³⁵S in the d5/2–s1/2–d3/2 shell model with pairing and quadrupole forces, spin 1/2

³⁵S is modelled as eight protons and eleven neutrons outside an inert ¹⁶O core, in the finite basis of the orbits 0d5/2, 1s1/2 and 0d3/2 at ε = 0, 0.9 and 5.1 MeV. They interact only through isovector pairing of time-reversed states, with G = 0.5 MeV (so that a J = 0 pair in one orbit gains (j + ½)G), and the force −0.2 MeV·(r₁r₂/b²)² P₂(cos θ₁₂) between distinct nucleons, for oscillator orbitals of length b. Bound E, the lowest of the 90 levels with spin I = 1/2.

Bounds are rounded outwards (lower ones down, upper ones up). Gaps come from the printed numbers, and each set of other percentages is rounded to sum to 100%, counting any unlisted rest.

Diagonal elements of the interaction V, in MeV:
d5/2–d5/2, J = 0…5: −2.06, −0.37, −0.06, 0.23, 0.28, −0.20
d5/2–s1/2, J = 2, 3: 0.08, −0.40 (T = 0) and −0.08, 0.40 (T = 1)
d5/2–d3/2, J = 1…4: −0.43, 0.15, 0.22, −0.20 (T = 0) and −0.35, −0.04, 0.40, −0.08 (T = 1)
s1/2–s1/2, J = 0, 1: −0.50, 0
s1/2–d3/2, J = 1, 2: −0.40, −0.08 (T = 0) and 0.40, 0.08 (T = 1)
d3/2–d3/2, J = 0…3: −1.49, −0.10, 0.29, −0.10
Between J = 0 pairs in d5/2, s1/2, d3/2, V ≈ [−2.06, −1.56, −1.40; −1.56, −0.50, −1.27; −1.40, −1.27, −1.49].

Average over all determinants of protons (d5/2)⁶ (s1/2)², neutrons (d5/2)⁶ (s1/2)² (d3/2)³. Pair counts times means of the unrounded V, isospin 0 then 1, are 21·(−0.080) + 45·0.012 for d5/2–d5/2, 12·(−0.200) + 36·0.200 for d5/2–s1/2, 9·(−0.035) + 27·0.035 for d5/2–d3/2, 3·0 + 3·(−0.500) for s1/2–s1/2, 3·(−0.200) + 9·0.200 for s1/2–d3/2 and 3·(−0.003) for d3/2–d3/2. With Σε = 18.9, this centroid, taken without regard to spin, is 22.88.

H is the sum over 171 pairs of V + (ε₁ + ε₂)/18, whose lowest eigenvalues, with their (J, T), are at least −4.090 (0, 1), −1.144 (1, 0), −0.857 (3, 0) and −0.769 (2, 1). So E ≥ 171·(−4.090) ≥ −699.39. By Sasaki's bound one pair state holds at most (19 − 1)/2 = 9 pairs, so filling the multiplets gives E ≥ 27·(−4.090) + 27·(−1.144) + 63·(−0.857) + 54·(−0.769) ≥ −236.84.

Minimizing ⟨H⟩ over two-body density matrices that obey necessary conditions gives a lower bound. Coupled to good angular momentum, the matrix has 63 entries, with ⟨I²⟩ = 3/4 and ⟨T²⟩ ≥ 15/4. D, Q and G require ⟨O†O⟩ ≥ 0 for O = aa, a†a† and a†a, and T1 and T2 require ⟨O†O + OO†⟩ ≥ 0 for a†a†a† and a†a†a, in blocks labelled by the rank and isospin of O. Where a row's optimum clearly violates a block not yet imposed, one is named. The last row gives up isospin averaging, to fix exactly Z = 8 valence protons.
conditions | blocks, largest size | E ≥ | gap | violated eigenvalue | time
D | 10, 5 | −417.49 | 10362% | G(1, 0): −28 | 20 ms
DQ | 20, 5 | 6.96 | 422% | G(1, 0): −0.86 | 40 ms
DG | 22, 8 | 16.62 | 195% | Q(1, 0): −0.23 | 60 ms
DQG | 32, 8 | 19.67 | 124% | T2(3/2, 1/2): −0.045 | 70 ms
+T1 | 45, 22 | 19.73 | 122% | T2(5/2, 1/2): −0.031 | 0.1 s
+T2 | 60, 66 | 20.24 | 111% | – | 1 s
+sharp Z | 64, 130 | 22.31 | 62% | – | 25 s
From above, diagonalization (822 states, 0.6 s) gives 24.96. So 22.31 ≤ E ≤ 24.96 MeV, with the lower bound from the +sharp Z row, whose own certificate isn't printed. Gaps to that upper bound are shares of 4.27 MeV, the depth of V's lowest eigenvalue.

In the trial state, the DQG certificate's squares make up its gap of 5.29 MeV (G 70%, Q 30%). Of its 12 G blocks, these matter most. Listed, from unrounded values, are the lowest eigenvalue at the DQ optimum, the MeV lost if the block is dropped, its squares' value in the trial state, and the main transitions in its leading square.
block | eigenvalue | loss | value | transitions
(1, 0) | −0.86 | 1.7 | 1.67 | 59% d3/2→d5/2, 18% s1/2→s1/2, 16% d5/2→d5/2
(3, 0) | −0.86 | 1.1 | 0.76 | 60% s1/2→d5/2, 19% d5/2→d5/2, 18% d5/2→s1/2
(2, 0) | −0.79 | 0.28 | 1.20 | 47% s1/2→d5/2, 32% d3/2→d5/2, 19% d5/2→s1/2

The orbits' occupations (uncertified), and the number of pairs in the fullest J = 0 isotriplet:
optimum | d5/2 | s1/2 | d3/2 | pairs
DQ | 10.28 | 3.02 | 5.70 | 9.00
DQG | 11.70 | 3.66 | 3.64 | 3.31
+T1 | 11.64 | 3.66 | 3.71 | 3.36
+T2 | 11.74 | 3.73 | 3.53 | 3.20
diagonalization | 11.73 | 2.90 | 4.37 | 2.99

The lowest level of each of these spins, with the same H, has these two lower bounds and upper bound:
I | DQG | +T2, proton number fixed exactly | E ≤
1/2 | 19.67 | 22.31 | 24.96
3/2 | 19.99 | 21.72 | 21.90
5/2 | 20.58 | 22.54 | 25.53
7/2 | 21.53 | 23.81 | 26.40
9/2 | 22.95 | 25.53 | 26.89
11/2 | 24.92 | 27.73 | 28.14
13/2 | 27.72 | 30.54 | 32.32
Above the I = 3/2 level, I = 1/2 lies at 0.41 to 3.24, I = 5/2 lies at 0.64 to 3.81 and I = 7/2 lies at 1.91 to 4.68 MeV, and I = 9/2, 11/2 and 13/2 lie above it too.